Band minimum with Rashba spin–orbit coupling, in a square lattice with plane group p4gm

A spin-½ particle in the infinite plane has H = p² + 0.3 p₁σy − 0.3 p₂σx + V, where p₁ and p₂ are the components of −i∇ along ∇x and across it (on the side of ∇y), and

V = 3 C₁ − 1.5 C₂ − C₃
C₁ = cos x cos y
C₂ = sin 2x sin y − sin x sin 2y
C₃ = sin 3x sin 2y − sin 2x sin 3y

Lengths are in units of a/2π and energies of (2πħ/a)²/2m, for a square of side a. Reciprocal vectors G = (h, j) have integer entries, and |G|² = h² + j². Bound its least energy E₁ over all Bloch vectors.

Bounds are rounded outwards (lower ones down, upper ones up), and squared distances are rounded up. Percentages come from the printed numbers.

Term by term V ≥ −(3×1 + 1.5×2 + 1×2) = −8, and subdividing the cell proves V ≥ v = −3.13. First bound E₀, the least energy of p² + V, whose eigenfunction is positive and so fully symmetric.

function | t = p² | mean square
f₁ = 1 | 0 | 1
f₂ = cos x cos y | 2 | 1/4
f₃ = cos 2x + cos 2y | 4 | 1
f₄ = sin 2x sin y − sin x sin 2y | 5 | 1/2
f₅ = cos 2x cos 2y | 8 | 1/4
f₆ = sin 3x sin 2y − sin 2x sin 3y | 13 | 1/2
f₇ = sin 4x sin y − sin x sin 4y | 17 | 1/2
f₈ = sin 4x sin 3y − sin 3x sin 4y | 25 | 1/2

C₁f₁ = f₂
C₂f₁ = f₄
C₃f₁ = f₆
Vf₁ = 3 f₂ − 1.5 f₄ − f₆
C₁f₂ = (1/4) f₁ + (1/4) f₃ + (1/4) f₅
C₂f₂ = −(1/4) f₄ + (1/4) f₆
C₃f₂ = (1/4) f₄ − (1/4) f₆ + (1/4) f₇ + (1/4) f₈
Vf₂ = 0.75 f₁ + 0.75 f₃ + 0.125 f₄ + 0.75 f₅ − 0.125 f₆ − 0.25 f₇ − 0.25 f₈

Orthogonal to f₁ and f₂, p² + V ≥ t + v ≥ 4 − 3.13 = 0.87. So E = −1.418 is a lower bound if the Schur complement of p² + V − E on f₁ and f₂ is nonnegative. Each other function lowers that by at most the product of its couplings over t + v − E, which leaves [[a, b], [b, c]], with
a = 1.418 − 1.125/3.288 − 0.5/11.288 ≥ 1.0315
c = 0.8545 − 0.5625/2.288 − 0.0078125/3.288 − 0.140625/6.288 − 0.0078125/11.288 − 0.03125/15.288 − 0.03125/23.288 ≥ 0.5798
|b| = |0.75 + 0.09375/3.288 − 0.0625/11.288| ≤ 0.773
As a > 0 and ac ≥ b², E₀ ≥ −1.418. From above, f₁ + u f₂ has energy (1.5 u + 0.5 u²)/(1 + 0.25 u²), and u = −1.1 gives E₀ ≤ −0.802. More functions give −1.08793 ≤ E₀ ≤ −1.08792.

Without V the least energy is min [p² − 0.3 |p|] = −0.0225, so E₁ ≥ −3.1525. Multiplying the minimizing spinor plane wave by that eigenfunction gives E₁ ≤ E₀ − 0.0225 ≤ −1.1104. Completing squares, H = (p₁ + 0.15σy)² + (p₂ − 0.15σx)² − 0.045 + V. A gauge field, even a matrix one, can't bring the kinetic energy below that of the spinor's modulus, so this diamagnetic inequality gives E₁ ≥ E₀ − 0.045 ≥ −1.1330. Or give a share s of p² to the spin terms and the rest to V, and add the two parts' least energies. These rows include the best of s = 0.1, 0.2, …, 0.9:

s | spin part ≥ | lattice part ≥ | E₁ ≥
0.2 | −0.1125 | −1.2418 | −1.3543
0.4 | −0.0563 | −1.4344 | −1.4907

V's symmetries, with the spin turned to match, and time reversal leave 1/8 of the zone, a triangle with corners Γ = (0, 0), X = (1/2, 0) and M = (1/2, 1/2). Keep 354 spinor waves, and use H ≥ p² − 0.3 |p| − 3.13 on the rest, with |p| ≥ |G| − max |k|, in a Schur complement at energy 0.5, to get a lower matrix. Cut the domain into cells, and let μ be the lower matrix's least eigenvalue at k, which is at most the lowest band there. For any point c, μ − |k − c|² is concave in k, so its least value at the corners bounds the whole cell. With rounded entries, eight triangles give E₁ ≥ −1.1297:

corners | μ there | c | squared distance to c | least difference
Γ, (1/8, 0), (1/8, 1/8) | −1.1137, −1.1230, −1.1227 | (0.1, 0.06) | 0.0136, 0.0043, 0.0049 | −1.1276
(1/8, 0), (1/4, 0), (1/8, 1/8) | −1.1230, −1.1197, −1.1227 | (0.17, 0.06) | 0.0057, 0.0100, 0.0063 | −1.1297
(1/8, 1/8), (1/4, 0), (1/4, 1/8) | −1.1227, −1.1197, −1.1163 | (0.18, 0.07) | 0.0061, 0.0098, 0.0080 | −1.1295
(1/8, 1/8), (1/4, 1/8), (1/4, 1/4) | −1.1227, −1.1163, −1.1055 | (0.16, 0.14) | 0.0015, 0.0084, 0.0202 | −1.1257
(1/4, 0), (3/8, 1/8), (1/4, 1/4) | −1.1197, −1.1000, −1.1055 | (0.25, 0.1) | 0.0100, 0.0163, 0.0225 | −1.1297
(1/4, 0), X, (3/8, 1/8) | −1.1197, −1.0784, −1.1000 | (0.29, 0) | 0.0016, 0.0441, 0.0229 | −1.1229
(1/4, 1/4), X, (1/2, 1/4) | −1.1055, −1.0784, −1.0649 | (0.35, 0.15) | 0.0200, 0.0450, 0.0325 | −1.1255
(1/4, 1/4), (1/2, 1/4), M | −1.1055, −1.0649, −1.0326 | (0.3, 0.3) | 0.0050, 0.0425, 0.0800 | −1.1126

Ritz's value at about (0.154, 0), found by the bisection below, gives E₁ ≤ −1.123331. The slack is the distance to the best upper bound, as a share of E₀ − E₁ ≈ 0.0354. Now bisect the worst cell repeatedly, each half keeping its parent's bound if that is better. Here the corner values and distances aren't rounded.

method | E₁ ≥ | slack | time
diamagnetic | −1.1330 | 27% | –
sharing, s = 0.2 | −1.3543 | 652% | –
one triangle | −1.2015 | 221% | 0.1 s
eight triangles | −1.1292 | 17% | 1.4 s
30 triangles | −1.12385 | 1.5% | 5.8 s
120 triangles | −1.123334 | 0.0085% | 29 s

So −1.123334 ≤ E₁ ≤ −1.123331. At Γ the band is at least −1.1137, so the minimum isn't there. The spin terms gain between 1.57 and 1.58 times what they do without V. At other couplings:

spin–orbit terms times | E₀ − E₁ | without V | a near-best k
0.5 | [0.0088, 0.0089] | 0.0056 | (0.08, 0)
1 | [0.0354, 0.0355] | 0.0225 | (0.15, 0)
1.5 | [0.0802, 0.0803] | 0.0506 | (0.24, 0)